Barta bounds for the even (0,1) level of charges 3 and 1 in a plane at R = 3

An electron in ℝ² has H = −½Δ − 3/r_A − 1/r_B in atomic units, with A and B fixed 3 apart. With ξ = (r_A+r_B)/3 and η = (r_B−r_A)/3, the even (0,1) state is f(ξ)g(η), where f has no node and g has one node. We enclose its energy E without any integral.

Bounds are rounded outwards (lower ones down, upper ones up). Gaps come from the printed bounds.

For E = −(2/9)p², 2r_Ar_B(H−E) acts on fg as the sum of
X = −(ξ²−1)∂² − ξ∂ + p²(ξ²−1) − 12ξ and Y = −(1−η²)∂² + η∂ + p²(1−η²) − 6η.
X's lowest eigenvalue α and Y's second β grow with p and cancel at this level, so α + β ≥ 0 at some p proves E ≥ −(2/9)p². Barta's inequality, applied between the nodes, keeps them within the ranges of Xf/f and Yg/g for trial functions with the right numbers of nodes. These ratios have poles unless Xf and Yg vanish at the nodes.

From below, take p = 3.73, t = (ξ−1)/(ξ+1) in [0,1), and f = (ξ+1)^(1.109) e^(−3.73ξ)h(t). Then Xf/f has the term (7.46×1.609 − 12)ξ ≥ 0.00314, and the rest is −8.8276 − 0.6754t − [t(1−t)²h″ + (0.5 − 14.702t − 0.718t²)h′]/h. Put h = exp(∫v dt) with v = 0.046. That makes the rest
−8.8506 − 0.0012t + 0.0373t² − 0.0021t³,
whose turning and end values are −8.8506 at t = 0, −8.8506 at 0.02 and −8.8167 at 1. Adding the ξ term's 0.00314, α ≥ −8.848.
Put g = (η−0.918)exp(∫v dη) with v = ℓ + (η−0.918)(2.865 − 0.844η − 0.962η²), where ℓ ≈ 2.9184 has the least degree that makes Yg vanish at 0.918. Then Yg/g = 13.9129 − 6η − 13.9129η² − (1−η²)(3.7229 + 2.1774η + 10.3846η² − 0.2701η³ − 7.0014η⁴ − 0.0753η⁵ + 0.9254η⁶) + η(0.2884 + 3.6398η + 0.0391η² − 0.962η³) − (−0.6282 − 7.5249η − 7.654η² + 1.688η³ + 1.924η⁴), the last bracket coming from differentiating the factor (η−0.918). That is
10.8182 − 0.3642η − 9.2808η² + 0.7986η³ + 14.5001η⁴ − 0.1948η⁵ − 7.9269η⁶ − 0.0753η⁷ + 0.9254η⁸,
whose turning and end values are 8.8717 at η = −1, 8.9050 at −0.94, 8.8552 at −0.78, 10.8218 at −0.02, 8.8529 at 0.70, 9.2009 at 0.994 and 9.2004 at 1. So β ≥ 8.852, α + β ≥ 0.004, and E ≥ −(2/9)(3.73)² ≥ −3.092. Here and below, coefficients are shown rounded, but each step and value uses the exact ones.

From above, take p = 3.2, and f = (ξ+1)^(1.37) e^(−3.2ξ)h(t). Then Xf/f has the term (6.4×1.87 − 12)ξ ≤ −0.032, and the rest is −9.453 − 1.1919t − [t(1−t)²h″ + (0.5 − 12.06t − 1.24t²)h′]/h. Put h = exp(∫v dt) with v = 0.09. That makes the rest
−9.498 − 0.1146t + 0.1278t² − 0.0081t³,
whose turning and end values are −9.49800 at t = 0, −9.52447 at 0.47 and −9.49290 at 1. Adding the ξ term's −0.032, α ≤ −9.5249.
Put g = (η−0.92)exp(∫v dη) with v = ℓ + (η−0.92)(0.82 − 1.11η + 0.66η²), where ℓ ≈ 2.99479 has the least degree that makes Yg vanish at 0.92. Then Yg/g = 10.24 − 6η − 10.24η² − (1−η²)(6.86055 + 4.81562η − 2.32438η² − 3.36610η³ + 5.37916η⁴ − 2.26670η⁵ + 0.4356η⁶) + η(2.24039 + 1.8412η − 1.7172η² + 0.66η³) − (−4.87042 − 8.20958η − 0.32η² + 2.22η³ − 1.32η⁴)
= 8.24986 − 0.36564η + 1.10614η² + 4.24452η³ − 5.72354η⁴ − 1.09940η⁵ + 4.94356η⁶ − 2.26670η⁷ + 0.4356η⁸,
whose turning and end values are 8.49884 at η = −1, 6.92974 at −0.82, 8.32646 at −0.22, 8.22783 at 0.11 and 9.52439 at 1. So β ≤ 9.5244, α + β ≤ −0.0005, and E ≤ −(2/9)(3.2)² ≤ −2.27.

At p = 3.73, α's floor −8.848 becomes −9.50 without the coefficient 0.046. At p = 3.73, β's floor 8.852 becomes 3.47 with the node 0.918 at 0.868, −7.36 with the node 0.918 at 0.968, 3.37 without the coefficient 2.865, 7.25 without the coefficient −0.844 and 5.79 without the coefficient −0.962. Without (ξ+1)^(1.109), Xf/f would fall like −8.27ξ and give no bound.

Tuning p, the nodes and the polynomials in the two exponents, of the listed degrees in t and η, gives these bounds on E. It starts from a fit to the finite-difference results below. The slack is how far the floors lie under α and β at the true p.
degrees | lower | upper | gap/(−E) | slack under α, β | time
0, 1 | −13.0 | −2.3 | 353% | 0.7, 4 | 40 ms
0, 2 | −3.60 | −2.42 | 39% | 0.7, 0.3 | 70 ms
1, 3 | −3.24 | −2.48 | 25% | 8×10⁻⁵, 0.3 | 0.2 s
1, 4 | −3.09 | −2.50 | 19% | 8×10⁻⁵, 0.08 | 0.1 s
2, 5 | −3.048 | −3.024 | 0.79% | 3×10⁻⁶, 0.03 | 0.1 s
3, 7 | −3.0353 | −3.0275 | 0.26% | <10⁻⁶, 0.006 | 0.1 s
4, 9 | −3.0328 | −3.0300 | 0.092% | <10⁻⁶, 0.002 | 0.2 s

Finite differences, uncertified, give E ≈ −3.03155 and α = −β ≈ −8.893, with g vanishing at η ≈ 0.916.